Jaynes–Cummings–Hubbard model on the triangular bilayer at filling 1

Each site of the infinite triangular bilayer (one layer directly above the other) holds any number of photons a, and one two-level atom with lowering operator σ, so that n = a†a + σ†σ counts excitations. A site has 6 in-plane bonds and 1 interlayer bond.
H = −Σ_in-plane K_ij − 2 Σ_interlayer K_ij + Σ u_i, with K_ij = a_i†a_j + h.c. and u = −30(a†σ + σ†a).
Bound e, the lowest energy per site at mean density ⟨n⟩ = 1.

Bounds and percentage ranges are rounded outwards (lower ends down, upper ends up). Gaps and other percentages come from the printed numbers.

Anderson's bound writes H as a sum of overlapping cluster Hamiltonians h, each at least its lowest level. A chemical potential handles the density: replacing u by v = u + 23n shifts e by 23. Each h conserves N = Σ n, so small N can be diagonalized (levels at or near the minimum are rounded down, to certified floors). For the tail of large N, h is bounded by a sum of one-site floors, since ±K_ij ≤ n_i + n_j, and a tangent to the lower polariton, −30√n, gives u ≥ −45/2 − 10n.
An in-plane bond has h = −K₁₂ + (1/8)(v₁ + v₂). On |σ, σ⟩, |a, σ⟩, |a, a⟩, |aσ, 0⟩, |a², 0⟩ (symmetrized) it is [23/4, −(15/4)√2, 0, 0, 0; −(15/4)√2, 23/4, −(15/4)√2, −1, 0; 0, −(15/4)√2, 23/4, 0, −2; 0, −1, 0, 23/4, −(15/4)√2; 0, 0, −2, −(15/4)√2, 23/4]. For N = 0…5 the lowest levels are 0, −1.408, −2.3098, −2.215, −1.812, −1.222. For whole n the floor is 0.625n − 2.8125 ≥ 0.6n − 2.8125 on each end, so h ≥ 0.6N − 5.625, which is at least −2.025 from N = 6 on.
An interlayer bond has 2 times the h of an in-plane bond.
So e ≥ −23 + 3 × (−2.3098) + 1/2 × (−4.6196) ≥ −32.240.

Trial states bound e from above. The best Gutzwiller product of one-site states that was found has probabilities P(0), P(1), … ≈ 0.143, 0.724, 0.125, 0.008, <0.001, … with |⟨a⟩| = 0.66 and |⟨σ⟩| = 0.39. From its unrounded amplitudes, on-site energy −27.399 and hopping −3.45 give e ≤ −30.849. Products of clusters of 2 sites, holding all the interlayer bonds, give −30.886.

In the table, a cluster's bonds first have equal weights within a class, each with its share of its ends. Then each u, n and bond gets its own weight. The chemical potential is optimized for every entry. Sectors up to the listed N (lower for a row's smaller clusters) are certified one by one, on symmetric states, which hold the lowest level by Perron–Frobenius. An asterisk means that the tail's floor is reached, so a higher N could do better. Gaps from the reweighted bounds to −30.886 are relative to T = 3.42, the size of the hopping energy in the cluster product.
clusters | sites | N ≤ | states in the largest sector | e ≥ (equal) | e ≥ (reweighted) | gap | seconds
bonds | 2, 2 | 18 | 37 | −32.239 | −32.239 | 40% | 0.2
pairs of adjacent bonds of one class + interlayer bonds | 3, 2 | 10 | 211 | −31.925 | −31.891* | 29% | 0.4
triangles + interlayer bonds | 3, 2 | 10 | 77 | −31.884 | −31.883 | 29% | 0.2
two triangles on one bond + interlayer bonds | 4, 2 | 15 | 2496 | −31.725 | −31.708 | 24% | 2

Once averaged over the lattice's symmetries, a state has the same ⟨n⟩, ⟨u⟩ and ⟨K⟩ throughout each class, and reweighting exploits that. The optimum of the equally weighted two triangles on one bond + interlayer bonds has these uncertified averages:
part | averages | its best share of the class's u or K
α: 2 sites of degree 2 | ⟨n⟩ = 1.00, ⟨u⟩ = −28.27 | 0.19
β: 2 sites of degree 3 | ⟨n⟩ = 1.00, ⟨u⟩ = −28.01 | 0.58
4 in-plane bonds α–β | ⟨K⟩ = 0.86 | 0.67
1 in-plane bond β–β | ⟨K⟩ = 0.87 | 0.33
γ: 2 sites of degree 1 | ⟨n⟩ = 1.00, ⟨u⟩ = −28.36 | 0.23
1 interlayer bond γ–γ | ⟨K⟩ = 0.97 | 1.00
After reweighting, ⟨u⟩ = −28.17 on sites, ⟨K⟩ = 0.84 on in-plane bonds and ⟨K⟩ = 1.02 on interlayer bonds. Leaving the weights of n, of u or of the bonds unoptimized gives −31.720, −31.725 or −31.716. With all weights free, also making equivalent sites agree on every P(n) up to n = 4 gives −31.688. Thus −31.688 ≤ e ≤ −30.886, and the Gutzwiller bound is too high by 1.0% to 25% of T.

With the hopping scaled by s, using reweighted two triangles on one bond + interlayer bonds:
s | e ≥ | Gutzwiller e ≤
1/4 | −30.088 (limited by the tail) | −30.000
1/2 | −30.385 (limited by the tail) | −30.000
3/4 | −30.928 | −30.157
5/4 | −32.679 | −31.823
3/2 | −33.789 | −32.956
2 | −36.286 | −35.507
As e is concave in s, the true hopping energy at s = 1 is at least (−36.286 + 30.886)/1 = −5.4 and at most (−30.886 + 30.088)/0.75 = −1.064.